Free energy of the Ising antiferromagnet on the trilayer square lattice

The infinite trilayer square lattice has sites A, B and C in each cell (x,y). The bonds are A–A(1,0), A–A(0,1), A–B, B–B(1,0), B–B(0,1), B–C, C–C(1,0), C–C(0,1) and their translates, where a bare letter means cell 0. Each site has a spin + or −, and δᵢⱼ is 1 for equal spins and 0 otherwise. The Boltzmann weight has a factor (3/4)^δᵢⱼ for each bond. Up to a shift of the energy's zero, that is H = −ΣJσᵢσⱼ with βJ = −0.144. Z sums these weights on a box of N sites with free boundaries. Bound p = lim (ln Z)/N, which is −βf per site.

Bounds are rounded outwards (lower ones down, upper ones up). Gaps and percentages come from the printed numbers.

The best product state found is uniform. By Gibbs–Bogoliubov, p is at least any state's entropy plus its mean log weight, here ln 2 + (4/3) ln(3/4), so p ≥ 0.3095.

Order the sites by y, then x, then letter, and write the weight as a product of one factor W per site, which depends on that site and on a few earlier ones, its shield. Summing over the last site turns its W into a number R(shield), and so on backwards, so each site multiplies Z by between min R and max R. Moving a positive factor from some sites in one W to their translates in another leaves p unchanged, and can make R more even. Each site is numbered 0, and its shield 1, 2, … is the first k of its list, but always includes those before the semicolon, with which it interacts.
A: A(−1,0), A(0,−1); B(−1,0), B(0,−1), A(1,−1), B(1,−1), C(−1,0), A(2,−1), C(0,−1), B(2,−1), C(1,−1), A(3,−1)
B: A, B(−1,0), B(0,−1); C(−1,0), B(1,−1), C(0,−1), C(1,−1), B(2,−1), A(1,−1), C(2,−1), A(−1,0), A(2,−1)
C: B, C(−1,0), C(0,−1); C(1,−1), B(1,−1), C(2,−1), A, B(−1,0), B(2,−1), A(1,−1), C(3,−1), C(−2,0)
Shield states are listed up to reversing all spins.

With nothing moved, only the sites that interact with site 0 matter.
A: W = (3/4)^(δ₀₁ + δ₀₂), so R(++) = 9/16 + 1 = 25/16, R(+−) = 2×3/4 = 3/2.
B: W = (3/4)^(δ₀₁ + δ₀₂ + δ₀₃), so R(+++) = 27/64 + 1 = 91/64, R(++−) = R(+−+) = R(+−−) = 9/16 + 3/4 = 21/16.
C: W = (3/4)^(δ₀₁ + δ₀₂ + δ₀₃), so R(+++) = 27/64 + 1 = 91/64, R(++−) = R(+−+) = R(+−−) = 9/16 + 3/4 = 21/16.
Hence 3/2 × 21/16 × 21/16 ≤ e^(3p) ≤ 25/16 × 91/64 × 91/64, and 0.316 ≤ p ≤ 0.384.

At k = 4, move factors from 1,2 of B to 0,3 of A; 1,3 of B to 0,4 of A; 1,2 of C to 0,4 of B and 2,3 of C to 0,4 of C.
A: W = (3/4)^(δ₀₁ + δ₀₂) · (22/21)^(δ₀₃ + δ₀₄), so R(++++) = 0.617 + 1 = 1.617, R(+++−) = R(++−+) = 0.589 + 1.048 = 1.637, R(++−−) = 0.5625 + 1.0975 = 1.660, R(+−++) = R(+−−−) = 0.823 + 0.750 = 1.573, R(+−+−) = R(+−−+) = 2×0.7857 ≈ 1.571.
B: W = (3/4)^(δ₀₁ + δ₀₂ + δ₀₃) · (21/22)^(−δ₀₄ + δ₁₂ + δ₁₃), so R(++++) = 0.403 + 0.911 = 1.314, R(+++−) = 0.384 + 0.955 = 1.339, R(++−+) = R(+−++) = 0.5625 + 0.7159 ≈ 1.278, R(++−−) = R(+−+−) = 0.537 + 0.750 = 1.287, R(+−−+) = 0.7857 + 0.5625 ≈ 1.348, R(+−−−) = 0.750 + 0.589 = 1.339.
C: W = (3/4)^(δ₀₁ + δ₀₂ + δ₀₃) · (21/22)^(−δ₀₄ + δ₁₂ + δ₂₃), so R(++++) = 0.403 + 0.911 = 1.314, R(+++−) = 0.384 + 0.955 = 1.339, R(++−+) = R(+−−−) = 0.5625 + 0.7159 ≈ 1.278, R(++−−) = R(+−−+) = 0.537 + 0.750 = 1.287, R(+−++) = 0.589 + 0.750 = 1.339, R(+−+−) = 0.5625 + 0.7857 ≈ 1.348.
Hence, rounding outwards, 1.571 × 1.278 × 1.278 ≤ e^(3p) ≤ 1.661 × 1.349 × 1.349, and 0.314 ≤ p ≤ 0.369.

At k = 5, move factors from 1,2 of A to 0,5 of A; 1,2 of B to 0,3 of A; 1,3 of B to 0,4 of A; 2,3 of B to 0,5 of B; 1,2 of C to 0,4 of B and 2,3 of C to 0,4 of C.
A: W = (3/4)^(δ₀₁ + δ₀₂) · (34/33)^(δ₀₅ − δ₁₂) · (28/27)^(δ₀₃ + δ₀₄), so R(+++++) = 0.605 + 0.971 = 1.576, R(++++−) = 1.587, R(+++−+) = R(++−++) = 1.590, R(+++−−) = R(++−+−) = 1.603, R(++−−+) = 1.606, R(++−−−) = 0.546 + 1.075 = 1.621, R(+−+++) = R(+−−−−) = 1.581, R(+−++−) = R(+−−−+) = 1.579, and otherwise R = 1.579.
B: W = (3/4)^(δ₀₁ + δ₀₂ + δ₀₃) · (27/28)^(−δ₀₅ + δ₁₂ + δ₁₃ + δ₂₃) · (23/22)^δ₀₄, so R(+++++) = 0.410 + 0.897 = 1.307, R(++++−) = 1.325, R(+++−+) = 1.330, R(+++−−) = 0.378 + 0.972 = 1.350, R(++−++) = R(+−+++) = R(+−−−−) = 1.311, R(++−+−) = R(+−++−) = R(+−−−+) = 1.317, R(++−−+) = R(+−+−+) = R(+−−+−) = 1.319, R(++−−−) = R(+−+−−) = R(+−−++) = 1.327.
C: W = (3/4)^(δ₀₁ + δ₀₂ + δ₀₃) · (22/23)^(−δ₀₄ + δ₁₂ + δ₂₃), so R(+++++) = R(++++−) = 0.4035 + 0.9149 ≈ 1.318, R(+++−+) = R(+++−−) = 0.386 + 0.957 = 1.343, R(++−−+) = R(++−−−) = R(+−−++) = R(+−−+−) = 0.538 + 0.750 = 1.288, R(+−+++) = R(+−++−) = 0.588 + 0.750 = 1.338, R(+−+−+) = R(+−+−−) = 0.563 + 0.784 = 1.347, and otherwise R = 1.280.
Hence, rounding outwards, 1.575 × 1.306 × 1.279 ≤ e^(3p) ≤ 1.622 × 1.351 × 1.347, and 0.322 ≤ p ≤ 0.361.

Next, arbitrary moved factors are optimized for each side separately, the lower one by a local search. The upper bound is then the Markov entropy decomposition, which replaces the entropy per site by that of a site given its shield. Gaps are relative to Δ = p − 0.3096, the gain over uniformly random states, which is 0.0286 at the midpoint of the best bounds.
k | shield states | p ≥ | p ≤ | gap/Δ | time
2 | 10 | 0.316 | 0.384 | 238% | 0.09 s
3 | 12 | 0.316 | 0.372 | 196% | 0.09 s
4 | 24 | 0.316 | 0.361 | 157% | 0.1 s
5 | 48 | 0.327 | 0.351 | 84% | 0.1 s
6 | 96 | 0.333 | 0.344 | 38% | 0.2 s
8 | 384 | 0.3353 | 0.3414 | 21% | 0.3 s
10 | 1,536 | 0.3369 | 0.3397 | 9.8% | 2 s
12 | 6,144 | 0.3376 | 0.3388 | 4.2% | 25 s

Adding B(1,−1) for A, C(0,−1) for B and C(2,−1) for C at k = 6 divides the gap by 2.2, while adding B(−1,0) for A at k = 3 removes 18% of it. The Bethe approximation, 0.3371, lies 1.7% of Δ below the best lower bound. At k = 8, the upper bound is 0.384 with nothing moved, no better with one-site factors, 0.3415 with pairs, no better with triples and 0.3414 with four-site factors, as with all factors.

The local distribution that attains the k = 12 upper bound has, uncertified, ⟨δᵢⱼ⟩ = 0.419, against 0.500 in the product state. With the weight (3/4)^(δᵢⱼ) changed to w^(δᵢⱼ), the bounds on p are these.
w | product state ≥ | k = 8 ≥ | k = 8 ≤
2/5 | 0.008 | −0.245 | 0.012
3/5 | 0.081 | 0.090 | 0.137
2/3 | 0.158 | 0.202 | 0.223
3/4 | 0.309 | 0.3353 | 0.3414
4/5 | 0.395 | 0.4113 | 0.4139
5/6 | 0.450 | 0.4606 | 0.4620
10/11 | 0.566 | 0.56902 | 0.56919